Three electrons on a sphere

Three electrons move on a continuous sphere of radius R = 5 bohr. In units of R and ħ²/mR², and with angular momenta l, H = Σ½lᵢ² + ΣV over three pairs, with V = 5/r along the chord r. E is the lowest level of symmetry ⁴Pᵉ.

Bounds are rounded outwards (lower ones down, upper ones up). Gaps come from the printed numbers.

Shells l = 0, 1, 2, 3, … have energies 0, 1, 3, 6, … This symmetry first occurs in the configuration sp², and has 1, 1, 1, 1, 2, 1, 2, … multiplets at kinetic energies 2, 5, 6, 9, 10, 12, 15, … So r ≤ 2 gives E ≥ 2 + 3 × 2.5 = 9.5.

In Legendre polynomials 1/r = ΣPₖ and r = 4/3 − (4/5)P₁ − (4/21)P₂ − … By exchange symmetry and angular momentum J, that state and the first of some other symmetries have these numbers of pairs.
pair | J | ⟨1/r⟩ = ⟨P₀⟩ + ⟨P₁⟩ + … | ⟨r⟩ | ⁴Pᵉ | ²Pᵉ | ²Sᵉ | ²Dᵉ
sp, antisymmetric | 1 | 1 − 1/3 = 2/3 | 8/5 | 2 | 1/2 | 3/2 | 3/2
sp, symmetric | 1 | 1 + 1/3 = 4/3 | 16/15 | 0 | 3/2 | 1/2 | 1/2
p², antisymmetric | 1 | 1 + 0 − 1/5 = 4/5 | 48/35 | 1 | 1 | 0 | 0
p², symmetric | 0 | 1 + 0 + 2/5 = 7/5 | 44/35 | 0 | 0 | 1 | 0
p², symmetric | 2 | 1 + 0 + 1/25 = 26/25 | 232/175 | 0 | 0 | 0 | 1
For ⁴Pᵉ, first order is 2 + 5 × (1.3333 + 0.8000), so E ≤ 12.667. Bazley's V ≥ Π(ΠV⁻¹Π)⁻¹Π, with Π projecting on this configuration, puts 1/⟨r⟩ for ⟨1/r⟩, giving 2 + 5 × (1.2500 + 0.7292) ≈ 11.896, but the untouched levels start at 5, so only that much is proved.

Projecting V + c on all products under a kinetic cut leaves the others above cut − 3c. For example 1/(V + 10.9) ≈ 0.0659 − 0.0143P₁ − 0.00928P₂ − 0.00655P₃ − … Against Rayleigh–Ritz there, relative to the Coulomb shift 10.2:
cut | multiplets | c | lower | upper | gap | time
10 | 4 | 0 | 10.000 | 12.256 | 22% | 20 ms
17 | 10 | 1.6 | 12.152 | 12.164 | 0.12% | 80 ms
30 | 21 | 5.9 | 12.1567 | 12.1596 | 0.028% | 0.28 s
45 | 43 | 10.9 | 12.1577 | 12.1588 | 0.011% | 4.4 s (with set-up for all rows)
At the last cut c = 0 would give 12.1570. Altogether 12.1577 ≤ E ≤ 12.1588. In the trial state's main configurations, the projected (and trial) state has weight 0.925 (0.924) in sp², 0.039 (0.039) in sd², 0.027 (0.027) in p²d and 0.007 (0.007) in pdf, and its pairs average P₁ ≈ −0.319 (−0.319), P₂ ≈ −0.065 (−0.065) and P₃ ≈ 0.039 (0.039).

The same method encloses those other symmetries' lowest levels.
symmetry | first in | first order | lowest level | against E
²Pᵉ | sp² | 2 + 5 × (0.3333 + 2.0000 + 0.8000) ≈ 17.667 | [14.078, 14.092] | 1.9192 to 1.9343 above
²Sᵉ | sp² | 2 + 5 × (1.0000 + 0.6667 + 1.4000) ≈ 17.334 | [14.106, 14.134] | 1.9472 to 1.9763 above
²Dᵉ | sp² | 2 + 5 × (1.0000 + 0.6667 + 1.0400) ≈ 15.534 | [12.7487, 12.7543] | 0.5899 to 0.5966 above